The transverse-field Ising model on a 12-site fragment of the face-centred cubic lattice, at Γ = 2

With Pauli matrices on 12 sites, H = C − Γ Σ Xᵢ and C = Σ J ZᵢZⱼ over 19 bonds:
J = 1 on 1–5, 2–5, 2–6, 3–4, 3–7, 3–8, 4–7, 4–8, 5–6, 5–9, 5–10, 6–7, 6–9, 6–10, 7–8, 7–11, 8–11, 8–12, 9–10
Bound the lowest energy E₀.

Bounds are rounded outwards (lower ones down, upper ones up), and the values g(b) are rounded down before they are summed. Errors come from the printed bounds.

C is least, −11, in 2 configurations, such as {1,2,7,8,9,10} down, which frustrates 3–4, 5–6, 7–8, 9–10. So −11 − 12×2 = −35 ≤ E₀ ≤ −24, the energy with every X = 1. Give each site half of its bonds' energy, of size at most ½Σ|J|. Xᵢ anticommutes with that, so E₀ ≥ −2×√(2² + 0.5²) − 2×√(2² + 1²) − 4×√(2² + 1.5²) − 4×√(2² + 2.5²) ≥ −31.402. That ignores frustration. Sharing out only 0.8C, and bounding the rest by C's minimum, E₀ ≥ −0.2×11 − 2×√(2² + 0.4²) − 2×√(2² + 0.8²) − 4×√(2² + 1.2²) − 4×√(2² + 2²) ≥ −31.231.

No off-diagonal element is positive, so E₀ ≥ min Hψ/ψ over configurations, for any ψ > 0 (Barta). Take ψ = r^(C/2) with r = 0.82. If flipping site i raises C by 2bᵢ, then Hψ/ψ = Σ g(bᵢ) with g(b) = −b/2 − 2×0.82ᵇ, which is at least −3.242 at b = 5, −2.603 at 3, −2.345 at 2, −2.14 at 1, −2 at 0, −1.94 at −1, −1.975 at −2, −2.128 at −3, −2.895 at −5. The worst configuration at each value of C:
C | configurations | down spins of the worst | Hψ/ψ
−11 | 2 | {1,2,7,8,9,10} | 4g(3) + 2g(2) + 6g(1) ≥ −27.942
−9 | 30 | {1,2,7,8,9} | 3g(3) + 2g(2) + 6g(1) + g(−1) ≥ −27.279
−7 | 170 | {5,6,8} | g(5) + 2g(3) + g(2) + 4g(1) + g(0) + 3g(−1) ≥ −27.173
−5 | 478 | {1,2,7,9,10} | g(5) + 2g(3) + g(2) + 3g(1) + g(0) + 3g(−1) + g(−3) ≥ −27.161
−3 | 786 | {1,2,7,8} | 2g(3) + 2g(2) + 4g(1) + 2g(−1) + 2g(−3) ≥ −26.592
−1 | 846 | {5,8} | 2g(5) + 2g(1) + 2g(0) + 4g(−1) + 2g(−3) ≥ −26.78
1 | 658 | {1,7,8} | 2g(3) + g(2) + 4g(1) + g(−2) + 4g(−3) ≥ −26.598
3 | 422 | {5,6} | 2g(3) + g(2) + 3g(1) + g(−1) + g(−2) + 3g(−3) + g(−5) ≥ −27.165
5 | 278 | {1,2,9,10} | g(3) + g(2) + 4g(1) + g(−1) + g(−2) + 2g(−3) + 2g(−5) ≥ −27.469
7 | 202 | {1,2,9} | g(3) + g(2) + 2g(1) + 3g(−1) + g(−2) + 2g(−3) + 2g(−5) ≥ −27.069
9 | 126 | {5} | g(5) + g(1) + g(0) + 3g(−1) + g(−2) + 3g(−3) + 2g(−5) ≥ −27.351
11 | 58 | {1,9} | g(3) + g(1) + 3g(−1) + 2g(−2) + 3g(−3) + 2g(−5) ≥ −26.687
13 | 22 | {1,2} | g(2) + g(1) + 2g(−1) + g(−2) + 5g(−3) + 2g(−5) ≥ −26.77
15 | 10 | {2…11} | 2g(1) + 2g(−2) + 6g(−3) + 2g(−5) ≥ −26.788
17 | 6 | {1} | g(1) + g(−1) + 2g(−2) + 5g(−3) + 3g(−5) ≥ −27.355
19 | 2 | {} | 2g(−1) + 2g(−2) + 4g(−3) + 4g(−5) ≥ −27.922
So Barta's bound is E₀ ≥ −27.942.

The eigenvector certifies −25.81268 ≤ E₀ ≤ −25.81267. It has mean X ≈ 0.94, and weight ≈ 0.0066 on the 2 minima of C. Optimized Barta and Rayleigh bounds, with sizes counted after symmetry, and errors from that upper end relative to the 1.81267 that it gains below −24:
  log ψ ∝ C (1 parameter): −27.937 (117%) and −25.768 (2.5%)
  a weight per bond (8 parameters): −26.802 (55%) and −25.787 (1.4%)
  + ZᵢZⱼ at distance 2 (15 parameters, 0.2 s): −26.020 (11%) and −25.8116 (0.059%)
  + all ZᵢZⱼ (26 parameters, 0.2 s): −25.983 (9.4%) and −25.81192 (0.041%)
  + any function of each bᵢ (33 parameters, 0.4 s): −25.859 (2.6%) and −25.81260 (<0.01%)
Minimizing ⟨H⟩ subject only to ⟨O†O⟩ ≥ 0 needs no enumeration. It gives −25.897 (4.7%; 83 moments) with O spanned by 1 and single Paulis, −25.897 (4.7%; 185 moments) with bond ZZ too and −25.81348 (0.045%; 1113 moments, 1 s) with all bond strings.

The two simple lower bounds at other fields, each retuned, with wC shared out among the sites and the rest bounded by C's minimum:
Γ | w | anticommutation ≥ | r | Barta ≥ | E₀ ≤
0.25 | 0.1 | −13.53 | 0.54 | −12.12 | −11.25
1 | 0.4 | −21.12 | 0.726 | −17.95 | −15.26
3 | 1 | −41.45 | 0.8666 | −38.92 | −37.29
10 | 1 | −121.81 | 0.9532 | −121.02 | −120.44